Model of an ion on its carrier and first blue sideband: fifth level of a sector

A doublet (σz = ±1, σ₊ = σ₋† = |↑⟩⟨↓|) couples to an untruncated oscillator a. In units of a's quantum,
H = a†a + 2.5σz + 1.5(σ₊ + σ₋) + 1.5(a†σ₊ + aσ₋).
Enclose the fifth-lowest eigenvalue E among the states that H connects to |0,↑⟩ (no quanta).

Bounds are rounded outwards (lower ones down, upper ones up). Gaps come from the printed numbers.

aσ₋ annihilates |0,↑⟩, and σ₋ and a†σ₊ alternately generate |0,↑⟩, |0,↓⟩, |1,↑⟩, |1,↓⟩, |2,↑⟩, …. In this chain d(n) = ⟨n|H|n⟩ and β(n) = ⟨n−1|H|n⟩², counting sites from 0.
|j,↑⟩: d(2j) = j + 2.5, β(2j) = 2.25j.
|j,↓⟩: d(2j+1) = j − 2.5, β(2j+1) = 2.25.
Thus d = 2.5, −2.5, 3.5, −1.5, 4.5, −0.5, 5.5, 0.5, … and β = 0, 2.25, 2.25, 2.25, 4.5, 2.25, 6.75, 2.25, ….

For any weight q > 0, a link can lower the energy by at most qψ(n)² + (β/q)ψ(n−1)², by a completed square. So H ≥ diag R, with R(n) = d(n) − q(n) − β(n+1)/q(n+1) and q(0) = 0. For the tail, q(2j) = 0.9j and q(2j+1) = 0.9 give
R(2j) = j + 2.5 − 0.9j − 2.5 = 0.1j,
R(2j+1) = j − 2.5 − 0.9 − 2.5 = j − 5.9.
Beyond site 17, R(n) ≥ R(18) = 0.9 ≥ x = −0.256, so there the pivots of H − x, eliminated inwards by p(n) = d(n) − x − β(n+1)/p(n+1), are at least q(n). From q(18) = 8.1, rounding down:
p(17): 5.756 − 20.25/8.1 → 3.256
p(16): 10.756 − 2.25/3.256 → 10.064
p(15): 4.756 − 18/10.064 → 2.967
p(14): 9.756 − 2.25/2.967 → 8.997
p(13): 3.756 − 15.75/8.997 → 2.005
p(12): 8.756 − 2.25/2.005 → 7.633
p(11): 2.756 − 13.5/7.633 → 0.987
p(10): 7.756 − 2.25/0.987 → 5.476
p(9): 1.756 − 11.25/5.476 → −0.299
p(8): 6.756 + 2.25/0.299 → 14.281
p(7): 0.756 − 9/14.281 → 0.125
p(6): 5.756 − 2.25/0.125 → −12.244
p(5): −0.244 + 6.75/12.244 → 0.307
p(4): 4.756 − 2.25/0.307 → −2.573
p(3): −1.244 + 4.5/2.573 → 0.504
p(2): 3.756 − 2.25/0.504 → −0.709
p(1): −2.244 + 2.25/0.709 → 0.929
p(0): 2.756 − 2.25/0.929 → 0.334
With four negative pivots, Sylvester's law of inertia allows at most four levels below x, so E ≥ −0.256.

Cutting the chain after site 17 can only raise each level (Ritz). At x = −0.254, rounding up:
p(17): 5.754 → 5.754
p(16): 10.754 − 2.25/5.754 → 10.363
p(15): 4.754 − 18/10.363 → 3.018
p(14): 9.754 − 2.25/3.018 → 9.009
p(13): 3.754 − 15.75/9.009 → 2.006
p(12): 8.754 − 2.25/2.006 → 7.633
p(11): 2.754 − 13.5/7.633 → 0.986
p(10): 7.754 − 2.25/0.986 → 5.473
p(9): 1.754 − 11.25/5.473 → −0.301
p(8): 6.754 + 2.25/0.301 → 14.23
p(7): 0.754 − 9/14.23 → 0.122
p(6): 5.754 − 2.25/0.122 → −12.688
p(5): −0.246 + 6.75/12.688 → 0.286
p(4): 4.754 − 2.25/0.286 → −3.113
p(3): −1.246 + 4.5/3.113 → 0.2
p(2): 3.754 − 2.25/0.2 → −7.496
p(1): −2.246 + 2.25/7.496 → −1.945
p(0): 2.754 + 2.25/1.945 → 3.911
Five are negative, so E < −0.254.

Likewise, with more digits and enough sites to converge, for levels 1 to 6:
level | uncoupled | lower | upper
1 | −2.5 | −3.3422 | −3.3421
2 | −1.5 | −2.5769 | −2.5768
3 | −0.5 | −1.8080 | −1.8079
4 | 0.5 | −1.0344 | −1.0343
5 | 1.5 | −0.2555 | −0.2554
6 | 2.5 | 0.5293 | 0.5294
Levels 1 and 2 stay at least 0.765 apart.

Levels 4 to 6 have the mean spacing D ≈ 0.782. Each row is a separate certificate, whose pivots keep more digits than the worked ones.
last site kept | lower (pivots) | upper (chain cut there) | gap/D | time
4 | −3.90 (tail) | 5.34 | 12 | 2 ms
6 | −2.90 (tail) | 4.11 | 9.0 | 2 ms
9 | −0.90 (tail) | 1.33 | 2.9 | 4 ms
13 | −0.296 | −0.229 | 0.086 | 4 ms
17 | −0.255444 | −0.255366 | 1.0e-4 | 3 ms
21 | −0.255411027 | −0.255411015 | 1.5e-8 | 3 ms
(tail): set by the least R further out.

The uncertified eigenvector's largest weights are 27% on |4,↓⟩, 24% on |3,↓⟩ and 24% on |5,↓⟩, with ⟨a†a⟩ ≈ 4.20 and ⟨σz⟩ ≈ −0.646.